Particular solutions in a notched quadrilateral

The vertices are A(0, 0), B(8, 3), C(4, 4) and D(2, 5), anticlockwise. Enclose the lowest eigenvalues of the continuum −∇² with hard walls.

Bounds are rounded outwards (lower ones down, upper ones up), and the relative error ε is rounded up.

In polar coordinates about a corner, with θ = 0 on the next side and continuous across the polygon, write [ν] = J_ν(1.28r) sin νθ. If ν is a multiple of 180°/angle, this vanishes on both adjacent sides. The sum u of the terms below solves −∇²u = 1.28²u exactly, and is fitted to be small on the walls. Every fit starts from an accurate finite-element estimate of the level.

corner | angle | terms | r, θ at (3, 3) | value there
A | 47.64° | 0.17[3.778] + 0.16[7.556] | 4.243, 24.4° | 0.066
B | 34.59° | −0.08[5.203] | 5.000, 14.0° | −0.028
C | 192.53° | 1.33[0.935] + 0.54[1.870] − 0.39[2.805] − 1.22[3.740] − 0.29[4.675] + 0.49[5.610] − 0.51[6.544] + 0.36[7.479] | 1.414, 71.6° | 0.920
D | 85.24° | 0.09[2.112] − 0.13[4.224] + 0.02[6.335] | 2.236, 48.4° | 0.046

side | u at its midpoint, corner by corner | proved bound on its size along the side
AB | −0.0411 + 0.0324 = −0.0087 | 0.013
BC | 0.0219 − 0.0224 = −0.0005 | 0.0039
CD | −0.0129 + 0.0071 = −0.0058 | 0.0068
DA | −0.0005 + 0.0007 = 0.0002 | 0.016

On the disc of radius 1.3 about (3, 3), the angular mean of u is 1.004 J₀(1.28r), whose square integrates to 1.004²π×1.3²(J₀² + J₁²), with J₀ = 0.419 and J₁ = 0.575 at the rim. So ‖u‖ ≥ 1.64. Then ε = (wall maximum)√area/‖u‖ ≤ 0.016√16/1.64 ≤ 0.040, and Moler–Payne puts a level between 1.28²/(1 ± ε), in [1.57, 1.71]. It is λ₁, since finite elements prove λ₂ ≥ 3.17. Longer sums, with the wavenumber refitted, give:

terms | relative error ε | lower | upper | time
16 | 0.025 | 1.587 | 1.669 | 0.1 s
24 | 0.0081 | 1.614 | 1.641 | 0.2 s
32 | 0.00081 | 1.6261 | 1.6289 | 0.2 s
40 | 5.4×10⁻⁵ | 1.62740 | 1.62759 | 0.3 s
48 | 3.2×10⁻⁵ | 1.62744 | 1.62755 | 0.4 s

With one corner left out and all 32 terms placed at the others, ε is 0.037 without C (ν = 0.935), 0.0042 without B (ν = 5.203), 0.0023 without A (ν = 3.778) and 0.00074 without D (ν = 2.112).

Higher levels are enclosed in the same way, and numbered by finite-element bounds on their neighbours.

level | the one before ≤ | the next ≥ | ε, 48 terms | enclosure
2 | 1.63 | 4.12 | 3.8×10⁻⁵ | 3.19797 to 3.19822
3 | 3.20 | 5.21 | 4.2×10⁻⁵ | 4.17226 to 4.17262
4 | 4.18 | 6.30 | 2.8×10⁻⁵ | 5.28976 to 5.29006